Which operators carry a lower bound: two O–O σ bonds and one lone pair of trioxidane with its O2–O3 bond stretched to 2.25 Å

Trioxidane (H₂O₃, SMILES OOO, with its heavy atoms numbered from the left), with its O2–O3 bond stretched from 1.39 to 2.25 Å. Bond lengths in Å: O1–O2 1.39. We keep 6 electrons in 5 atom-centred combinations of RHF/6-31G orbitals, and freeze the other 20. They are 1 = sp(O1→O2), 2 = sp(O2→O1), 3 = p(O2), 4 = p(O2→O3), 5 = p(O3→O2).

Let a_p and b_p remove an up and a down electron from orbital p, and E_pq = a_p†a_q + b_p†b_q. Then H = Σ h_pq E_pq + ½ Σ (pq|rs) (E_pq E_rs − δ_qr E_ps) is defined by these rounded integrals, with h_pq = h_qp and (pq|rs) = (qp|rs) = (rs|pq). Any others are set to zero. That can drop small repulsion integrals, apart from their mean field, which we add to h. With that and the rounding, this H is only a model of the active space. Energies are in millihartree.
h11 = −2684, h22 = −3761, h33 = −3489, h44 = −3436, h55 = −1843, h12 = −393, h13 = −5, h14 = −19, h15 = −1, h23 = −8, h24 = −51, h25 = −2, h34 = −1, h35 = −1, h45 = −19
(11|11) = 942, (11|22) = 491, (11|33) = 397, (11|44) = 405, (11|55) = 210, (22|22) = 954, (22|33) = 779, (22|44) = 757, (22|55) = 252, (33|33) = 819, (33|44) = 717, (33|55) = 250, (44|44) = 781, (44|55) = 277, (55|55) = 738
(12|12) = 11, (13|13) = 2, (14|14) = 2, (15|15) = 2, (23|23) = 58, (24|24) = 54, (34|34) = 41, (45|45) = 5
(11|12) = 7, (11|14) = −4, (11|15) = −7, (11|24) = 4, (11|25) = 4, (11|45) = −20, (22|12) = 6, (22|13) = 2, (22|14) = 4, (22|15) = −2, (22|23) = 4, (22|24) = 6, (22|25) = 3, (22|45) = −14, (33|12) = −4, (33|13) = 2, (33|14) = 4, (33|23) = 4, (33|25) = 2, (33|45) = −11, (44|12) = −5, (44|14) = 5, (44|23) = 2, (44|24) = 8, (44|25) = 2, (44|45) = −9, (55|14) = 5, (55|24) = 5, (55|45) = −2
(12|24) = 2, (13|23) = 2, (15|24) = 2, (23|34) = 4

E₀ is the lowest energy of this finite-basis H for 6 electrons with total spin 0. ⟨H⟩ is linear in the moments γ_pq = ⟨E_pq⟩ and Γ(pq|rs) = ⟨E_pq E_rs⟩ − δ_qr γ_ps, the spin-free one- and two-electron reduced density matrices (RDMs). As H is real, we can take the state to be real, with γ_pq = γ_qp and Γ(pq|rs) = Γ(rs|pq) = Γ(qp|sr). Minimizing ⟨H⟩ over all values of the moments that meet a chosen set of necessary conditions is a semidefinite program, and gives a lower bound (the variational 2-RDM method, or bootstrap).

Our operators are the excitations E_pq, the triplet excitations M_pq = √6 b_p†a_q, the singlet pairs S_pq = b_q a_p + b_p a_q, the triplet pairs T_pq = √6 a_q a_p, the hole pairs S† and T†, and c_p = √2 a_p and c†. The square roots only clear fractions. Averaging a state over all directions of its spin leaves γ and Γ unchanged, so we always do so, for trial states too. Then γ and Γ determine the averages of our operators' products. Normal ordering gives
⟨M_pq†M_rs⟩ = 3δ_pr γ_qs − Γ(qp|rs) − 2Γ(qs|rp)
⟨S_pq†S_rs⟩ = Γ(pr|qs) + Γ(ps|qr)
For holes, add 2δ_pq w_rs + 2δ_rs w_pq − δ_ps w_rq − δ_rq w_ps to each Γ(pq|rs), where w = δ − γ.

The N-representability conditions that we impose are:
- Sum rules, two for the number of electrons and one for the total spin: R = Σ γ_pp − 6, R_pq = Σ_r Γ(pq|rr) − 5γ_pq and V_pq = Σ_r Γ(pr|rq) + γ_pq are zero.
- Box bounds: 0 ≤ γ_pp ≤ 2, 0 ≤ Γ(pp|qq) ≤ 4, and any other γ is within ±1 and Γ within ±2.
- ⟨A†A⟩ ≥ 0 for each single operator A above.
- The square O†O has ⟨O†O⟩ ≥ 0 for every real combination O of the operators in a chosen basis, so that their moment matrix ⟨A†B⟩ is positive semidefinite. It has a block for each type of operator, and the constant 1 counts as type E. Complete blocks give the P (S, T), Q (S†, T†) and G (E, M) conditions.

This H is small enough to diagonalize, so we do that first. To make a trial state, we take the main kets of the exact lowest state, and optimize and round their amplitudes. This trial state, which we don't normalize, gives an upper bound. In its kets, pq creates the singlet pair a_p†b_q† + a_q†b_p†, and pp creates a_p†b_p†.
ψ = 50|12 33 45⟩ + 37|11 33 45⟩ + 36|22 33 45⟩ + 16|12 33 44⟩ + 15|11 33 44⟩ + 14|12 33 55⟩ + 12|22 33 55⟩ + 10|22 33 44⟩ + 9|11 33 55⟩ − 3|15 22 33⟩ + 3|15 24 33⟩ − 3|15 33 44⟩ − 2|11 22 45⟩ + 2|11 25 33⟩ − 2|25 33 44⟩
Its energy is U ≈ −11981.143, and its correlation energy, counted from the determinant of its most occupied natural orbitals, is 164. The orbitals hold 1.01, 0.99, 2.00, 1.01 and 0.99 electrons. By the gap we mean U minus the lower bound, and by a gain or loss a rise or fall of the lower bound. We also use E₀ to judge our progress and decide when to stop.

We start with all 111 operators in the basis. The bound is then −11985.62, and the gap is 4.48. Adding the T1 and T2 conditions as well, ⟨O†O + OO†⟩ ≥ 0 for every cubic O, would leave 0.507. The question is which of our operators the bound needs, if we let the gap grow to a limit of about 31.5. Choices are made before rounding, and ties or very near ties are broken arbitrarily. Gains, losses and computed bounds follow from the rounded gaps, so a very small gain or loss shows as zero. Moments, matrix entries, weights and other diagnostics are each rounded from unrounded values, so they can disagree in the last digits, or show as zero when small. Numbers are computed in floating point unless they are called proved. Proved bounds are rounded outwards, and the windows between them come from the printed numbers, as do percentages. By the minimizer we mean the optimal moments, taken near their analytic centre if they aren't unique.

Leaving aside the smallest blocks:
block | operators | gap without it | gap with no other block
E | 26 | 114.2 | 89.2
M | 25 | 7.04 | 283.3
S | 15 | 5.43 | 793
S† | 15 | 14.84 | 515
T | 10 | 4.48 | 1191
T† | 10 | 5.02 | 1117

The dual solution is a certificate: it writes ⟨H⟩ as the bound plus nonnegative terms, such as weighted squares. A term's slack is its value in ψ, so the slacks add up to the gap and show where the bound, or ψ, falls short. In a tight certificate, an operator's square can therefore have a large weight only if the operator nearly annihilates ψ. A certificate's split into squares isn't unique, so squares that we quote in different places can come from different splits.

These are some of the certificate's main squares:
weight | operator | slack
331 | E55 − 0.31 E22 + 0.16 E45 − 0.85 + … | 0.38
324 | E11 + 0.43 E21 − 0.43 E12 − 0.79 + … | 0.41
82 | M22 − 0.7 M21 + 0.57 M12 + 0.22 M55 + … | 0.52
75 | E22 − 0.41 E44 + 0.39 E12 − 0.6 + … | 0.30
36 | S55† + 0.4 S45† + 0.2 S44† − 0.05 S25† + … | 0.09
15 | M45 + 0.56 M12 + 0.38 M21 + 0.23 M55 + … | 0.05
12 | S12 − 0.89 S22 − 0.45 S11 − 0.44 S44 + … | 0.10
8.4 | S24† + 0.99 S15† + 0.8 S25† + 0.76 S14† + … | 0.31
The operator E11 − E12 takes an electron from the antibonding combination of sp(O1→O2) and sp(O2→O1), φ1 − φ2 (where φ_p is orbital p), which holds only 0.04 electrons. So its square averages to only 0.12 in ψ, against 1.4 for E11 alone.
The operator M22 − M21 takes an electron from the antibonding combination of sp(O2→O1) and sp(O1→O2), φ2 − φ1, which holds only 0.04 electrons. So its square averages to only 0.12 in ψ, against 1.9 for M22 alone.
To see why S55† and S45† go together, note that S55†|12 33 44⟩ = −S45†|12 33 45⟩. These kets have amplitudes 16 and 50 in ψ, so they cancel in S55† + 0.32 S45†. Its square averages to 0.0034 in ψ, against 0.21 for S55† alone.

Losses from leaving out sum rules instead: the R_pp → 0.00; the other R_pq → 0.00; the spin rules → 0.08; all but R → 0.51.

We first remove the whole of blocks T, c and c†, which leaves a gap of 4.48. We then try removing each operator in turn, and drop E32, E33, E34, E35, E43, E53, M15, M33, M34, M41, M51, M53, S13, S23, S34, S35, S55, S13†, S23†, T13†, T14†, T15†, T23†, T25†, T34† and T35†, which add little. That leaves a gap of 4.63. From here we remove one operator at a time. Removing an operator is like adding an infinite ε to its diagonal entry in the moment matrix. As ε grows, the bound falls at the rate Z, the operator's diagonal entry in the certificate's Gram matrix. But Z shrinks as other operators take over, at first over the range r = −Z/(dZ/dε). So Zr is a rough guide to the loss. It is usually too low, and far too low if the others can't take over fully. One extra solve gives Z and r for every operator, from the interior-point solver's Hessian on the central path at a barrier weight of gap/200. The first time, we try every removal by solving again. After that we try the four with the least Zr, five at random, and those that lost least when last tried. We take the one that loses least, and the tables show it with a random sample of the others that we tried.

Next we remove these, with the gap after each: M13 → 4.64; M52 → 4.66; M24 → 4.70; M42 → 4.74; E13 → 4.79; M14 → 4.83; S11 → 4.89; E25 → 4.97; S14 → 5.06; S15 → 5.08; S25 → 5.11.

With 54 operators left, the gap is 5.11. We try 12 removals, and show 8.
operator | Z | r | Zr | loss
E52 | 2.2 | 0.042 | 0.092 | 1.55
M23 | 0.078 | 1.4 | 0.11 | 0.15
M35 | 4.0 | 0.011 | 0.044 | 2.04
M44 | 3.4 | 0.036 | 0.12 | 0.22
M54 | 0.73 | 0.062 | 0.045 | 0.15
S12 | 11 | 0.037 | 0.41 | 1.05
S24 | 0.39 | 0.28 | 0.11 | 0.12
T45† | 2.7 | 0.011 | 0.030 | 0.27
We remove S24, which takes a singlet pair from sp(O2→O1) and p(O2→O3).

Next we remove M23, which leaves a gap of 5.37.

With 52 operators left, the gap is 5.37. We try 17 removals, and show 7.
operator | Z | r | Zr | loss
E24 | 11 | 0.043 | 0.47 | 3.93
E55 | 314 | 0.030 | 9.4 | 183.8
M31 | 2.4 | 0.032 | 0.077 | 0.13
M32 | 1.9 | 0.043 | 0.082 | 0.87
S22 | 18 | 0.026 | 0.47 | 0.88
S11† | 17 | 0.0070 | 0.12 | 4.34
S15† | 6.5 | 0.037 | 0.24 | 0.46
We remove M31, which moves an electron from sp(O1→O2) to p(O2) and flips its spin.
The new minimizer has Γ(13|35) = 0.062 (0.02 in ψ; coefficient 0 in ⟨H⟩), γ15 = −0.029 (−0.017 in ψ; coefficient −2 in ⟨H⟩, counting every term with this moment), γ11 = 1.015, γ55 = 0.987, Γ(11|33) = 2.016, Γ(13|31) = −1.01, Γ(15|33) = −0.038, Γ(33|55) = 1.958 and Γ(35|53) = −0.969. For O = M35 + 0.9 M31,
⟨O†O⟩ = [3γ55 − 2Γ(33|55) − Γ(35|53)] + 0.81[3γ11 − 2Γ(11|33) − Γ(13|31)] + 1.8[3γ15 − Γ(13|35) − 2Γ(15|33)] = 0.014 + 0.019 − 0.131 = −0.098, against 0.004 in ψ.

With 51 operators left, the gap is 5.50. We try 10 removals, and show 8.
operator | Z | r | Zr | loss
M11 | 6.2 | 0.025 | 0.16 | 0.77
M25 | 0.10 | 1.8 | 0.18 | 0.36
M43 | 0.023 | 3.1 | 0.071 | 0.16
M54 | 0.74 | 0.068 | 0.050 | 0.56
S33 | 0.079 | 1.9 | 0.15 | 0.17
S25† | 4.1 | 0.055 | 0.23 | 3.77
S33† | 68 | 0.11 | 7.5 | 47.6
T45† | 3.5 | 0.010 | 0.035 | 0.25
We remove M43, which moves an electron from p(O2) to p(O2→O3) and flips its spin.
The new minimizer has Γ(14|32) = 0.54 (0.00 in ψ; coefficient 0 in ⟨H⟩). For A = M12, B = M21 and C = M43,
⟨A†A⟩ = 3γ22 − 2Γ(11|22) − Γ(12|21) = 1.04
⟨A†B⟩ = −3Γ(12|12) = −1.08, ⟨B†B⟩ = 3γ11 − 2Γ(11|22) − Γ(12|21) = 1.13
⟨A†C⟩ = −Γ(12|34) − 2Γ(14|32) = −1.08, ⟨B†C⟩ = −Γ(12|43) − 2Γ(13|42) = 0.01, ⟨C†C⟩ = 3γ33 − 2Γ(33|44) − Γ(34|43) = 2.92
So O = A + 0.8B + 0.3C has ⟨O†O⟩ = −0.35, against 0.32 in ψ.

With 50 operators left, the gap is 5.66. We try 14 removals, and show 9.
operator | Z | r | Zr | loss
E22 | 117 | 0.0094 | 1.1 | 5.10
E41 | 5.4 | 0.046 | 0.25 | 1.65
E44 | 11 | 0.035 | 0.39 | 1.25
E51 | 4.2 | 0.023 | 0.10 | 0.94
M25 | 0.11 | 1.8 | 0.20 | 0.37
M44 | 3.5 | 0.070 | 0.25 | 0.51
M55 | 4.7 | 0.13 | 0.61 | 0.71
S33 | 0.077 | 1.9 | 0.15 | 0.16
T45† | 3.7 | 0.010 | 0.037 | 0.24
We remove S33, which takes a singlet pair from p(O2).

Next we remove T45†, which leaves a gap of 6.04.

With 48 operators left, the gap is 6.04. We try 11 removals, and show 6.
operator | Z | r | Zr | loss
M12 | 40 | 0.081 | 3.2 | 3.94
M25 | 0.11 | 1.8 | 0.20 | 0.34
M32 | 1.5 | 0.11 | 0.17 | 2.83
M35 | 2.9 | 0.025 | 0.073 | 3.42
M54 | 0.85 | 0.077 | 0.065 | 0.54
S45 | 0.14 | 0.70 | 0.10 | 0.17
We remove S45, which takes a singlet pair from p(O2→O3) and p(O3→O2).
The new minimizer has Γ(24|24) = −0.023 (0.002 in ψ; coefficient 54 in ⟨H⟩) and Γ(14|24) = 0.016 (0.000 in ψ; coefficient 0 in ⟨H⟩). For A = S22, B = S44, C = S12 and D = S45,
⟨A†A⟩ = 2Γ(22|22) = 0.700
⟨A†B⟩ = 2Γ(24|24) = −0.045, ⟨B†B⟩ = 2Γ(44|44) = 0.261
⟨A†C⟩ = 2Γ(12|22) = 0.933, ⟨B†C⟩ = 2Γ(14|24) = 0.031, ⟨C†C⟩ = Γ(11|22) + Γ(12|21) = 1.276
⟨A†D⟩ = 2Γ(24|25) = 0.029, ⟨B†D⟩ = 2Γ(44|45) = 0.619, ⟨C†D⟩ = Γ(14|25) + Γ(15|24) = 0.076, ⟨D†D⟩ = Γ(44|55) + Γ(45|54) = 1.80
So O = A + 0.8B − 0.7C − 0.3D has ⟨O†O⟩ = −0.041, against 0.024 in ψ.

Next we remove these, with the gap after each: S12 → 6.46; S22 → 6.46; S44 → 6.46; M25 → 6.81; S14† → 7.02; T12† → 7.46; T24† → 7.46.

With 40 operators left, the gap is 7.46. We try 9 removals, and show 6.
operator | Z | r | Zr | loss
E31 | 14 | 0.037 | 0.52 | 16.21
E45 | 10 | 0.55 | 5.5 | 5.31
M35 | 2.6 | 0.029 | 0.075 | 3.42
M44 | 3.4 | 0.10 | 0.34 | 0.53
M45 | 4.2 | 0.014 | 0.059 | 2.28
M55 | 4.5 | 0.12 | 0.54 | 0.56
We remove M44, which flips the spin in p(O2→O3).
The new minimizer has Γ(25|53) = 0.07 (0.00 in ψ; coefficient 0 in ⟨H⟩) and Γ(23|44) = 0.13 (0.00 in ψ; coefficient 4 in ⟨H⟩). For A = M32, B = M55 and C = M44,
⟨A†A⟩ = 3γ22 − 2Γ(22|33) − Γ(23|32) = 0.05
⟨A†B⟩ = −Γ(23|55) − 2Γ(25|53) = −0.24, ⟨B†B⟩ = 3γ55 − 3Γ(55|55) = 2.73
⟨A†C⟩ = −Γ(23|44) − 2Γ(24|43) = 0.00, ⟨B†C⟩ = −Γ(44|55) − 2Γ(45|54) = −2.68, ⟨C†C⟩ = 3γ44 − 3Γ(44|44) = 2.67
So O = A + 0.8B + 0.7C has ⟨O†O⟩ = −0.28, against 0.044 in ψ.

With 39 operators left, the gap is 7.99. We try 11 removals, and show 7.
operator | Z | r | Zr | loss
M11 | 5.2 | 0.017 | 0.088 | 0.44
M45 | 3.9 | 0.017 | 0.066 | 2.20
M54 | 0.55 | 0.13 | 0.072 | 0.42
M55 | 0.69 | 0.29 | 0.20 | 1.66
S11† | 21 | 0.012 | 0.25 | 5.33
S15† | 5.4 | 0.038 | 0.21 | 0.68
S34† | 65 | 0.014 | 0.91 | 2.88
We remove M54, which moves an electron from p(O2→O3) to p(O3→O2) and flips its spin.
The new minimizer has Γ(24|53) = 1.09 (0.00 in ψ; coefficient 0 in ⟨H⟩), γ22 = 0.99, γ44 = 1.03, Γ(22|33) = 1.95, Γ(23|32) = −0.98, Γ(23|54) = −1.10, Γ(44|55) = 0.92 and Γ(45|54) = 0.88. For O = M32 + 0.9 M54,
⟨O†O⟩ = [3γ22 − 2Γ(22|33) − Γ(23|32)] + 0.81[3γ44 − 2Γ(44|55) − Γ(45|54)] − 1.8[Γ(23|54) + 2Γ(24|53)] = 0.05 + 0.30 − 1.94 = −1.59, against 0.26 in ψ.

Next we remove M11, which leaves a gap of 8.79.

With 37 operators left, the gap is 8.79. We try 12 removals, and show 5.
operator | Z | r | Zr | loss
E23 | 0.62 | 1.2 | 0.74 | 16.12
E51 | 7.6 | 0.080 | 0.61 | 1.82
M35 | 3.8 | 0.039 | 0.15 | 3.25
S12† | 16 | 0.025 | 0.40 | 1.69
S15† | 6.4 | 0.061 | 0.39 | 0.76
We remove S15†, which puts a singlet pair into sp(O1→O2) and p(O3→O2).
The new minimizer has Γ(25|54) = 0.49 (−0.02 in ψ; coefficient 0 in ⟨H⟩) and Γ(15|54) = 0.17 (−0.08 in ψ; coefficient 0 in ⟨H⟩). For A = S15†, B = S25† and C = S45†,
⟨A†A⟩ = 2 − γ11 − γ55 + Γ(11|55) + Γ(15|51) = 0.40
⟨A†B⟩ = −γ12 + Γ(12|55) + Γ(15|52) = −0.54, ⟨B†B⟩ = 2 − γ22 − γ55 + Γ(22|55) + Γ(25|52) = 0.62
⟨A†C⟩ = −γ14 + Γ(14|55) + Γ(15|54) = 0.18, ⟨B†C⟩ = −γ24 + Γ(24|55) + Γ(25|54) = 0.49, ⟨C†C⟩ = 2 − γ44 − γ55 + Γ(44|55) + Γ(45|54) = 1.78
So O = A + 0.9B − 0.3C has ⟨O†O⟩ = −0.28, against 0.26 in ψ.

With 36 operators left, the gap is 9.55. We try 14 removals, and show 6.
operator | Z | r | Zr | loss
M32 | 0.44 | 0.12 | 0.053 | 3.28
S12† | 12 | 0.022 | 0.26 | 1.56
S25† | 1.2 | 1.2 | 1.4 | 8.27
S34† | 54 | 0.010 | 0.54 | 3.76
S35† | 2.8 | 0.20 | 0.56 | 6.56
S44† | 26 | 0.086 | 2.2 | 100.6
We remove S12†, which puts a singlet pair into sp(O1→O2) and sp(O2→O1). That makes E22 matter more: its loss rises from 19.85 to 57.2.
The new minimizer has Γ(13|23) = −0.08 (0.02 in ψ; coefficient 4 in ⟨H⟩) and Γ(23|23) = −0.06 (−0.02 in ψ; coefficient 58 in ⟨H⟩). For A = S33†, B = S22† and C = S12†,
⟨A†A⟩ = 4 − 4γ33 + 2Γ(33|33) = 0.03
⟨A†B⟩ = 2Γ(23|23) = −0.13, ⟨B†B⟩ = 4 − 4γ22 + 2Γ(22|22) = 0.73
⟨A†C⟩ = 2Γ(13|23) = −0.17, ⟨B†C⟩ = −2γ12 + 2Γ(12|22) = −0.96, ⟨C†C⟩ = 2 − γ11 − γ22 + Γ(11|22) + Γ(12|21) = 1.27
So O = A + 0.8B + 0.7C has ⟨O†O⟩ = −0.40, against 0.024 in ψ.

With 35 operators left, the gap is 11.11. We try 11 removals, and show 8.
operator | Z | r | Zr | loss
E41 | 19 | 0.31 | 5.9 | 22.5
E42 | 37 | 0.44 | 16 | 27.5
E51 | 2.6 | 0.27 | 0.70 | 3.97
M32 | 0.56 | 0.17 | 0.10 | 3.10
M35 | 3.6 | 0.049 | 0.18 | 3.31
M45 | 3.5 | 0.028 | 0.10 | 3.50
M55 | 0.59 | 0.52 | 0.31 | 2.73
S25† | 1.3 | 1.2 | 1.6 | 8.72
We remove M55, which flips the spin in p(O3→O2). That makes the constant matter more: its loss rises from 43.0 to 57.7.
The new minimizer has Γ(35|55) = 0.80 (0.00 in ψ; coefficient 0 in ⟨H⟩), γ55 = 0.98, Γ(33|55) = 1.92, Γ(35|53) = −0.92 and Γ(55|55) = 0.07. For O = M35 + 0.6 M55,
⟨O†O⟩ = [3γ55 − 2Γ(33|55) − Γ(35|53)] + 0.36[3γ55 − 3Γ(55|55)] − 3.6Γ(35|55) = 0.02 + 0.98 − 2.88 = −1.88, against 1.0 in ψ.

With 34 operators left, the gap is 13.84. We try 10 removals, and show 6.
operator | Z | r | Zr | loss
E55 | 333 | 0.12 | 40 | 280.6
M12 | 40 | 0.37 | 15 | 31.4
M32 | 0.51 | 0.25 | 0.13 | 2.95
M35 | 2.6 | 0.046 | 0.12 | 1.74
M45 | 0.70 | 0.36 | 0.25 | 4.08
S24† | 1.3 | 0.28 | 0.36 | 19.1
We remove M35, which moves an electron from p(O3→O2) to p(O2) and flips its spin.
The new minimizer has Γ(23|52) = −2 (0.00 in ψ; coefficient 0 in ⟨H⟩), γ22 = 1.00, γ55 = 0.98, Γ(22|22) = 0.36, Γ(22|35) = 0.46, Γ(33|55) = 1.92 and Γ(35|53) = −0.91. For O = M35 − 0.8 M22,
⟨O†O⟩ = [3γ55 − 2Γ(33|55) − Γ(35|53)] + 0.64[3γ22 − 3Γ(22|22)] + 1.6[Γ(22|35) + 2Γ(23|52)] = 0.01 + 1.23 − 5.66 = −4.42, against 1.2 in ψ.

With 33 operators left, the gap is 15.58. We try 12 removals, and show 7.
operator | Z | r | Zr | loss
E45 | 9.1 | 1.1 | 10 | 12.73
E52 | 1.9 | 2.0 | 3.8 | 21.7
M21 | 30 | 0.49 | 15 | 26.2
M45 | 0.69 | 0.35 | 0.24 | 2.80
S24† | 1.4 | 0.32 | 0.45 | 19.1
S34† | 62 | 0.027 | 1.7 | 6.33
S55† | 33 | 0.12 | 4.0 | 30.6
We remove M45, which moves an electron from p(O3→O2) to p(O2→O3) and flips its spin.
The new minimizer has Γ(25|43) = −0.86 (0.00 in ψ; coefficient 0 in ⟨H⟩), γ22 = 0.99, γ55 = 0.98, Γ(22|33) = 1.92, Γ(23|32) = −0.98, Γ(23|45) = 0.73, Γ(44|55) = 0.96 and Γ(45|54) = 0.81. For O = M32 − M45,
⟨O†O⟩ = [3γ22 − 2Γ(22|33) − Γ(23|32)] + [3γ55 − 2Γ(44|55) − Γ(45|54)] + 2[Γ(23|45) + 2Γ(25|43)] = 0.11 + 0.21 − 1.98 = −1.66, against 0.24 in ψ.

With 32 operators left, the gap is 18.38. We try 10 removals, and show 6.
operator | Z | r | Zr | loss
E23 | 1.0 | 2.2 | 2.2 | 25.3
M32 | 0.49 | 0.30 | 0.15 | 2.63
S11† | 10 | 0.062 | 0.62 | 6.07
S25† | 2.0 | 0.49 | 1.0 | 8.04
S34† | 46 | 0.018 | 0.83 | 3.66
S55† | 22 | 0.12 | 2.6 | 29.1
We remove M32, which moves an electron from sp(O2→O1) to p(O2) and flips its spin.
The new minimizer has Γ(12|32) = 0.80 (0.00 in ψ; coefficient 0 in ⟨H⟩), γ11 = 1.02, γ22 = 0.99, Γ(11|22) = 0.65, Γ(12|21) = 0.63, Γ(22|33) = 1.93 and Γ(23|32) = −0.98. For O = M32 + 0.8 M21,
⟨O†O⟩ = [3γ22 − 2Γ(22|33) − Γ(23|32)] + 0.64[3γ11 − 2Γ(11|22) − Γ(12|21)] − 4.8Γ(12|32) = 0.09 + 0.72 − 3.84 = −3.03, against 0.73 in ψ.

Next we remove these, with the gap after each: S34† → 25.48; S35† → 25.50; S11† → 31.4.

Every removal that we try now would take the gap past our limit, so we stop. A check of all the removals shows that the cheapest, of S25†, would raise it to 39.4. We end with these 28 operators, for which the bound is −12012.5 and the gap is 31.4:
Block E: all but E13, E25, E32, E33, E34, E35, E43 and E53
Block M: M12, M21, M22
Block S†: S22†, S24†, S25†, S33†, S44†, S45†, S55†

Losses don't add. Two operators that can stand in for each other lose more together than the sum, and two that need each other lose less. We try a random 40 of the 276 pairs that share an orbital or a block. These are the three that lose most relative to the sum, the two that lose least, and two more at random:
A | B | without A | without B | without both
1 | E22 | 93.2 | 76.2 | 402
E12 | M21 | 128.0 | 24.0 | 236.2
E21 | M22 | 85.1 | 34.4 | 224.1
E22 | E41 | 76.2 | 35.1 | 106.3
E24 | E41 | 26.5 | 35.1 | 49.4
E42 | E52 | 36.2 | 22.2 | 57.4
M21 | M22 | 24.0 | 34.4 | 34.4

For comparison, a greedy search upwards from an empty basis picks these, with the gap after each: S22† and S33† → 1268; S44† → 1078; S11†, S12† and S24† → 964; M11 and M21 → 786; E22 and E55 → 689; the constant → 641; E45 → 583; E54 → 497; E11 → 430; E12 → 378; E24 → 317; E41 → 270.3; E15 → 227.8; E42 → 197.4; S23† → 170.8; E25 → 146.1; E21 → 126.5; S55† → 103.1; E14 → 81.1; E23 → 65.5; S13† → 51.9; E33 → 39.4; E52 → 31.2.

The sum-of-squares certificate for the conditions that we chose, rounded to rational numbers and verified in exact arithmetic, proves E₀ ≥ −12012.6. These are some of its main squares:
weight | operator | slack
378 | E55 + 0.19 E11 − 0.18 E22 − 0.91 + … | 1.3
355 | E11 + 0.37 E21 − 0.35 E12 − 0.93 + … | 0.9
235 | E22 − 0.38 E21 + 0.37 E12 − 0.81 + … | 0.6
67 | M22 − 0.7 M21 + 0.64 M12 | 0.7
54 | E42 − 0.65 E41 + 0.44 E24 − 0.2 + … | 4.8
34 | E24 + 0.85 E14 + 0.24 E41 − 0.17 + … | 2.4
The operator E22 − E21 takes an electron from the antibonding combination of sp(O2→O1) and sp(O1→O2), φ2 − φ1, which holds only 0.04 electrons. So its square averages to only 0.13 in ψ, against 1.3 for E22 alone.

With the trial state, we have proved −12012.6 ≤ E₀ ≤ −11981.1, a window of 31.5, or 19% of ψ's correlation energy. Our earlier diagonalization gave E₀ ≈ −11981.6, so the lower bound is off by 31.0 and the upper by 0.5.